Quantum Max Cut on a graph with 11 vertices and 18 edges

On 11 qubits, hᵢⱼ = (1 − SWAPᵢⱼ)/2 projects on a singlet. Bound the top eigenvalue λ of Σ hᵢⱼ over the 18 edges 1–2, 1–6, 1–7, 2–3, 2–11, 3–4, 3–5, 4–5, 4–8, 5–6, 5–10, 6–7, 6–10, 7–8, 8–9, 9–10, 9–11, 10–11.

Bounds are rounded outwards (lower ones down, upper ones up). Percentages come from the printed bounds, and the share of λ that the matching achieves is rounded down.

Any state's score bounds λ from below. A maximum cut, {1,3,6,8,10,11} | {2,4,5,7,9}, misses 1–6, 4–5, 6–10, 10–11, and scores 14/2 as a product state. Singlets on the matching 1–7, 2–11, 3–4, 5–10, 8–9 leave 1/4 on the other edges, and score 5 + 13/4 = 8.25.

From above, a star of d edges has Σh ≤ (d+1)/2, so the positive parts of 2⟨h⟩ − 1 form a fractional matching. Its dual, yᵢ + yⱼ ≥ 1 with y = 1/2 on every vertex, gives λ ≤ (18 + 5.5)/2 = 11.75.

Squares of Hermitian operators are nonnegative, and expand by h² = h and {hᵢⱼ, hᵢₖ} = (hᵢⱼ + hᵢₖ − hⱼₖ)/2. Images are under the 12 symmetries generated by (3 11)(4 9)(5 10), (1 3)(4 7)(5 6) and (1 4)(2 8)(3 7)(5 6)(9 11).
  (2 − (h₁,₂ + h₂,₃ + h₂,₁₁))² = 4 − 2(h₁,₂ + h₂,₃ + h₂,₁₁) − 0.5(h₁,₃ + h₁,₁₁ + h₃,₁₁), weight 3, 2 images
  (3 − 2(h₁,₆ + h₁,₇ + h₆,₇))² = 9 − 6(h₁,₆ + h₁,₇ + h₆,₇), weight 1, 3 images
  (3 − 2(h₅,₆ + h₅,₁₀ + h₆,₁₀))² = 9 − 6(h₅,₆ + h₅,₁₀ + h₆,₁₀), weight 1
The weighted sum is ≥ 0, with constant 2×3×4 + 3×9 + 9 = 60. Dropping non-edges, each coefficient of −h should reach 6:
  1–2, 2–3, 2–11, 4–8, 7–8, 8–9: 3×2 = 6
  1–6, 3–5, 4–5, 6–7, 9–10, 10–11: 6
  1–7, 3–4, 9–11: 6
  5–6, 5–10, 6–10: 6
So λ ≤ 60/6 = 10.

Diagonalization certifies 9.3670 ≤ λ ≤ 9.3671. Measured from the lower end, the stars are 25% off and these squares 6.8%. At level k of a hierarchy, a semidefinite program finds the best sum of squares of degree-k polynomials in Paulis or swaps:
  Pauli level 1 (10 moments): λ ≤ 13.1180, 40% off
  swap level 1 (116 moments): λ ≤ 9.8474, 5.1% off
  Pauli level 2 (116 moments, 0.1 s): λ ≤ 9.7114, 3.7% off
  swap level 1 plus products of two edges (441 moments, 0.6 s): λ ≤ 9.4561, 0.95% off

Uncertified ⟨h⟩ at swap level 1 (in brackets, one of several top eigenstates, symmetrized), for one edge of each symmetry class: 0.64 (0.63) on 1–2, 0.48 (0.33) on 1–6, 0.54 (0.72) on 1–7, 0.50 (0.49) on 5–6. The relaxation puts 17.780 on the 55 pairs within {1…11}, where a total spin ≥ 1/2 allows (11 − 1)(11 + 3)/8 = 17.5. That constraint alone gives 9.8270, closing 4% of the gap.

Total spin 11/2 scores 0. For each lower total spin S, the top eigenvalue, and its bound from swap level 1 with ⟨hS²⟩ = S(S+1)⟨h⟩ imposed:
  S = 9/2, irrep [10,1], dimension 11 − 1 = 10: x/2 ≈ 2.781, where x² − 7x + 8 = 0; bound 3.030
  S = 7/2, irrep [9,2], dimension 55 − 11 = 44: 5.293; bound 5.739
  S = 5/2, irrep [8,3], dimension 165 − 55 = 110: 7.424; bound 7.757
  S = 3/2, irrep [7,4], dimension 330 − 165 = 165: 8.682; bound 9.159
  S = 1/2, irrep [6,5], dimension 462 − 330 = 132: 9.367; bound 9.826
Only S = 1/2 has a bound reaching λ.

By the printed squares alone, the matching achieves 8.25/10 ≥ 82.5% of λ.